Magnetization steps of spins 1/2 on a polyhedron of 20 triangles and 4 quadrilaterals

All 16 sites have spin s = 1/2. H = Σ J Sᵢ·Sⱼ over 38 bonds:
J = 1 on the path 1–2–…–16, 1–4, 1–5, 2–6, 3–6, 3–9, 3–10, 4–8, 4–9, 5–7, 5–8, 6–10, 7–10, 7–14, 7–15, 8–12, 8–14, 9–11, 9–12, 10–15, 11–15, 11–16, 12–14, 13–16
Bound the lowest energy E(S) of each total spin. With M the total Sᶻ, which M are provably the ground state's in H − hM?

Bounds on E(S) are rounded outwards (lower ones down, upper ones up). Gaps, steps and percentages come from the printed numbers.

The polarized state has E(8) = 38×0.25 = 9.5. A magnon Σ uᵢS⁻ᵢ lowers this by ε if εuᵢ = Σⱼ J sⱼ(uᵢ − uⱼ). Here Σⱼ J sⱼ is 1.5 on {1,2,13,16}, 2.5 on {3,4,5,6,11,12,14,15} and 3 on {7,8,9,10}, which leads to ε(ε − 1/2)(ε − 3/2)(ε − 2)(ε − 5/2)(ε − 3)(ε − 7/2)²(ε − 4)(ε² − (9/2)ε + 4)(ε² − (11/2)ε + 13/2)(ε³ − (15/2)ε² + 17ε − 23/2) = 0. The largest ε is 4. Magnons are bosons whose hard cores and SᶻSᶻ repulsion (J > 0) only raise the energy, so E(8 − k) ≥ 9.5 − 4k, and ε is the saturation field. A mode with this ε has u = 1 on {7,9} and −1 on {8,10}, and 0 elsewhere.

For S = 6, split H − 4.45M into solvable pieces and their symmetry images, whose minima add up to a lower bound. S(A) sums the spins on the sites A, and a ⊗ b → c gives the sizes of two spins and of their sum. M′ is a piece's own M:
  0.1 S₃·S₄ − 0.1M′ is least at 1/2 ⊗ 1/2 → 0: 0.1×(−0.75) − 0.1×0 = −0.075; likewise S₅·S₆, S₁₁·S₁₂ and S₁₄·S₁₅
  0.1 S₃·S₆ − 0.1M′ is least at 1/2 ⊗ 1/2 → 0: 0.1×(−0.75) − 0.1×0 = −0.075; likewise S₄·S₅, S₁₁·S₁₅ and S₁₂·S₁₄
  0.1 S₇·S(5,6,14,15) − 0.25M′ is least at 1/2 ⊗ 2 → 3/2: 0.1×(−1.5) − 0.25×(3/2) = −0.525; likewise S₉·S(3,4,11,12)
  0.1 S₈·S(4,5,12,14) − 0.25M′ is least at 1/2 ⊗ 2 → 3/2: 0.1×(−1.5) − 0.25×(3/2) = −0.525; likewise S₁₀·S(3,6,11,15)
  0.25 S(1,4,5)² − 0.75M′ is least at spin 1/2: 0.25×0.75 − 0.75×(1/2) = −0.1875; likewise S(2,3,6)², S(11,15,16)² and S(12,13,14)²
  0.2 S(3,4,9)² − 0.6M′ is least at spin 1/2: 0.2×0.75 − 0.6×(1/2) = −0.15; likewise S(5,6,7)², S(7,14,15)² and S(9,11,12)²
  0.2 S(3,6,10)² − 0.6M′ is least at spin 1/2: 0.2×0.75 − 0.6×(1/2) = −0.15; likewise S(4,5,8)², S(8,12,14)² and S(10,11,15)²
  0.25 S(3,9,10)² − 0.75M′ is least at spin 1/2: 0.25×0.75 − 0.75×(1/2) = −0.1875 [8 images]
  0.5 S(1,3)·S(2,4) − 1.05M′ is least at 1 ⊗ 1 → 2: 0.5×1 − 1.05×2 = −1.6; likewise S(1,6)·S(2,5), S(11,13)·S(12,16) and S(13,15)·S(14,16)
Bonds in several pieces get their full J: 2×0.5 = 1 on 1–2, 1–4, 7–8; 0.5 + 0.4 + 0.1 = 1 on 3–4, 3–6, 3–9, 3–10 (and bonds equivalent by symmetry). The pieces' fields total 2×1.05 + 0.75 = 2.85 on 1, 2, 13, 16; 1.05 + 2×0.75 + 2×0.6 + 2×0.25 + 2×0.1 = 4.45 on 3, 4, 5, 6, 11, 12, 14, 15; 4×0.75 + 2×0.6 + 0.25 = 4.45 on 7, 8, 9, 10. The field missing on single spins costs at most 4×1.6×(1/2) = 3.2. Subtract the squares' s(s+1) terms, 10.35. The sum is −4×0.075 − 4×0.075 − 2×0.525 − 2×0.525 − 4×0.1875 − 4×0.15 − 4×0.15 − 8×0.1875 − 4×1.6 − 3.2 − 10.35 = −26.1, so at M = S, E(S) ≥ −26.1 + 4.45S.

A moment bound minimizes ⟨H⟩ requiring only ⟨O†O⟩ ≥ 0 for spin polynomials O of a given degree, and that S² acts as S(S+1) in the moments used. From degree 2 it also uses two facts about a sector's lowest state: ⟨[H, Sᵢ·Sⱼ×Sₖ]⟩ = 0, and ⟨[O, [H, O]]⟩ ≥ 0 for O = Σ c Sᵢ·Sⱼ. At S = 6 the sizes are 24 (<0.1 s) and 783 (2 s) moments. Certified bounds on E(S), with the pieces retuned for each S:
S | multiplets | magnons ≥ | pieces ≥ | degree 1 ≥ | degree 2 ≥ | trial ≤
7 | 15 | 5.500 | 5.062 | −2.852 | 5.355 | 5.500
6 | 104 | 1.500 | 0.625 | −5.889 | 1.712 | 1.927
5 | 440 | −2.500 | −3.334 | −8.482 | −1.341 | −0.906
4 | 1260 | −6.500 | −7.167 | −10.635 | −3.892 | −3.433
3 | 2548 | −10.500 | −9.584 | −12.353 | −5.926 | −5.395
2 | 3640 | −14.500 | −10.834 | −13.637 | −7.450 | −6.883
1 | 3432 | −18.500 | −11.250 | −14.491 | −8.437 | −7.986
0 | 1430 | −22.500 | −11.500 | −14.917 | −8.820 | −8.542

Relative to the spectrum's width, about 9.5 + 8.542 = 18.042, the worst gaps to the trial energies are 77% for magnons (at S = 0), 23% for pieces (at S = 3), 46% for degree 1 (at S = 7) and 3.1% for degree 2 (at S = 2).

M = S is lowest wherever its trial energy − hS is below the lower bound − hS′ of every other spin S′. That proves these steps below saturation:
  M = 0 between h = 0 and −8.437 + 8.542 = 0.105
  M = 6 between h = 1.927 + 1.341 = 3.268 and 5.5 − 1.927 = 3.573
  M = 7 between h = 5.5 − 1.712 = 3.788 and 9.5 − 5.5 = 4
The widest of these, at 3/4 of the full M, spans 7.6% of the saturation field. The table leaves M = 1, 2, 3, 4 and 5 undecided.